Weighted clusters for the spin-1/2 Heisenberg model on the star lattice, J = (0.8, 1)

Spins 1/2 sit on the infinite star lattice (3.12²). Its 2D cell has six sites (A1 to A6), and A6(0,−1) is A6 shifted by (0,−1) cells. Each cell's nine bonds form two symmetry classes:
class 1, J₁ = 0.8: A1–A2, A1–A3, A2–A3, A4–A5, A4–A6, A5–A6 (making triangles)
class 2, J₂ = 1: A1–A6(0,−1), A2–A4, A3–A5(−1,0) (making dimers)
H = Σ J Sᵢ·Sⱼ counts each bond once, with ħ = 1. Bound the ground-state energy per site, e.

Bounds are rounded outwards (lower ones down, upper ones up), and a tiny safety margin can shift even round values. Unless stated otherwise, gaps and percentages come from the printed numbers.

Let c₁, c₂ be the means of ⟨S·S⟩ over each class. Then e = 0.8 c₁ + 0.5 c₂. Adding angular momenta shows c₁ + c₂ ≥ −1 on a two-arm star (A1, A2, A6(0,−1)) and 2c₁ + c₂ ≥ −5/4 on a three-arm star (A1, A2, A3, A6(0,−1)). Multiplying by 0.2 and 0.3 and summing gives e ≥ −0.5750.

Any state bounds e from above. These repeat a unit along the given cell vectors, perhaps with commuting or disjoint gates on top, so that interval arithmetic can evaluate them on the infinite lattice.
optimized unit | repeated by | e ≤
six unentangled spins | (1,0) (0,1) | −0.225 + 10⁻⁶
six spins with 9 commuting gates exp(−iθSᶻSᶻ), one a bond, in local axes | (1,0) (0,1) | −0.3802
one 16-site and one 8-site cluster | (2,−4) (1,0) | −0.4095
two 12-site clusters joined by four 3-site gates | (2,−2) (1,1) | −0.4120

For Anderson's cluster bound, spread one cell's total couplings, 4.8 for c₁ and 3 for c₂, over the matching terms in a cluster, to make an operator W. Averaged over its symmetry copies, ⟨W⟩ = 6e in the ground state, so e ≥ λ/6 for its lowest eigenvalue λ. The weights can be tuned, and other terms added with weights that cancel over equivalent places, since neither changes that average. These are six of 44 clusters tried with tuned weights, each the best trade-off of bound and simplicity in its size range, except V, picked as a weaker contrast:
I, A1 with its three neighbours: A1, A6(0,−1), A2, A3
II, A1 with its three neighbours and four further sites: A1, A6(0,−1), A2, A3, A4(0,−1), A5(0,−1), A4, A5(−1,0)
III, A1 with its three neighbours and six further sites: A1, A6(0,−1), A2, A3, A4, A5(−1,0), A5, A4(−1,0), A6, A6(−1,0)
IV, a class-1 triangle with its three neighbours and six further sites: A1, A2, A3, A4, A5(−1,0), A6(0,−1), A5, A6, A4(−1,0), A4(0,−1), A5(0,−1), A6(−1,0)
V, a dodecagon: A1, A2, A4, A5, A3(1,0), A1(1,0), A6(1,−1), A4(1,−1), A2(1,−1), A3(1,−1), A5(0,−1), A6(0,−1)
VI, A1 with its three neighbours and ten further sites: A1, A6(0,−1), A2, A3, A4(0,−1), A5(0,−1), A4, A5(−1,0), A5, A4(−1,0), A6, A6(−1,0), A2(0,−1), A3(1,−1)

The table has certified lower bounds on e, with the number of free weights in brackets. The gap is from a row's best bound to the best trial state's energy, relative to that energy's magnitude, 0.4120.
cluster | sites | bonds by class | equal weights | tuned weights | added pair terms | added four-site terms | gap | seconds
I | 4 | 3+1 | −0.5751 | −0.4687 (1) | none free | none free | 14% | <0.1
II | 8 | 6+3 | −0.5027 | −0.4467 (4) | −0.4427 (8) | −0.4415 (31) | 7.2% | 0.1
III | 10 | 9+3 | −0.5212 | −0.4418 (5) | −0.4413 (14) | −0.4411 (116) | 7.1% | 0.4
IV | 12 | 12+3 | −0.5324 | −0.4412 (2) | −0.4412 (3) | −0.4411 (11) | 7.1% | 0.3
V | 12 | 6+6 | −0.6354 | none free | none free | none free | 54% | <0.1
VI | 14 | 12+5 | −0.4989 | −0.4384 (8) | −0.4367 (32) | not run | 6.0% | 3
On VI, tuned weights close 70% of the gap from −0.4989 and added pair terms 2.0%. The 10 sites of III beat the 12 of V by 0.1943.

Number the sites of VI from 1 to 14. Each row's terms share its weight evenly.
for | terms | equal weight | mean in a ground state of that W | tuned weight
c₁ | 1–3, 1–4 | 0.8 | −0.117 | 1.79
c₁ | 2–5, 2–6 | 0.8 | −0.117 | 0.92
c₁ | 3–4 | 0.4 | −0.110 | 0.71
c₁ | 5–6 | 0.4 | −0.110 | 0.16
c₁ | 7–9, 8–10 | 0.8 | 0.000 | 0.54
c₁ | 7–11, 8–12 | 0.8 | 0.000 | 0.54
c₁ | 9–11, 10–12 | 0.8 | −0.750 | 0.14
c₂ | 1–2 | 0.6 | −0.678 | 1.21
c₂ | 3–7, 4–8 | 1.2 | −0.714 | 1.7
c₂ | 5–13, 6–14 | 1.2 | −0.714 | 0.09
Equal weights let c₁ be −0.750 on 9–11 but 0.000 on the equivalent 7–11. Tuning gives these two terms the weights 0.070 and 0.27, and both means become −0.154 in a mixture of the tuned W's lowest states. For total Sᶻ = 0, 1, 2, 3, 4, W's lowest levels are −2.6305, −2.6298, −2.6210, −2.5478, −2.4112, and no other sector goes below the least of them. With these rounded weights, interval Cholesky factorization proves W ≥ −2.6306, so e ≥ −0.4385. The table's −0.4384 comes from a separate certificate, with the weights tuned to seven decimals.

That optimum still tells apart operators that the lattice makes equivalent. Added terms equalize the sets (a), (b) and (c) in turn, each the best of up to four tried, using nine of the 24 further free weights.
set | added terms | mean just before its turn | weight
(a) | S·S on 2–11, 2–12 | 0.014 | −0.09
(a) | S·S on 3–13, 4–14 | 0.043 | 0.04
(a) | S·S on 5–7, 6–8 | 0.042 | 0.01
(a) | S·S on 7–10, 8–9 | 0.083 | 0.04
(b) | S·S on 2–9, 2–10 | 0.027 | −0.1
(b) | S·S on 3–14, 4–13 | 0.051 | 0.04
(b) | S·S on 5–8, 6–7 | 0.050 | 0.02
(b) | S·S on 7–12, 8–11 | 0.078 | 0.04
(c) | S·S on 1–13, 1–14 | −0.109 | 0.02
(c) | S·S on 2–7, 2–8 | −0.112 | 0.02
(c) | S·S on 7–8 | −0.110 | 0.04
(c) | S·S on 13–14 | −0.154 | −0.08
The ten earlier weights are now 1.66, 0.97, 0.68, 0.28, 0.53, 0.54, 0.14, 1.25, 1.55, 0.2. With this rounding, W ≥ −2.6239, so e ≥ −0.4374, a gain of 0.0011. With unrounded weights, the three steps bring 40%, 22% and 38% of the gain. The table's −0.4367 comes from a separate certificate, with all 32 free weights tuned to seven decimals.

The best lower bound is the table's entry for VI with added pair terms, whose certificate isn't printed. So −0.4367 ≤ e ≤ −0.4120, which is 0.1870 to 0.2117 below the unentangled state's −0.225. Diagonalizing 18 sites with periods (1,1) (1,−2) gives an uncertified −0.4361.
uncertified mean | optimum of cluster VI | best trial state | difference × coefficient in e
c₁ | −0.1515 | −0.1173 | 0.0274
c₂ | −0.6309 | −0.6363 | −0.0027
The last column adds up to 0.0247, which is cluster VI's gap.

Retuning cluster IV, without added terms, at other values of J₁ gives these bounds, beside its uncertified means:
J₁ | e ≥ | c₁ | c₂
0.2 | −0.3790 | −0.04 | −0.74
0.4 | −0.3914 | −0.08 | −0.72
0.6 | −0.4125 | −0.13 | −0.67
1 | −0.4757 | −0.18 | −0.58
1.2 | −0.5144 | −0.20 | −0.55
1.6 | −0.5993 | −0.22 | −0.49
Used as a trial state at another J₁, the original ground state has energy e + (c₁)(J₁ − 0.8), which can't be below that row's bound. Since e ≤ −0.4120, J₁ = 1.6 gives c₁ ≥ (−0.5993 + 0.4120)/0.8 ≥ −0.235 and J₁ = 0.2 gives c₁ ≤ (−0.3790 + 0.4120)/(−0.6) ≤ −0.055.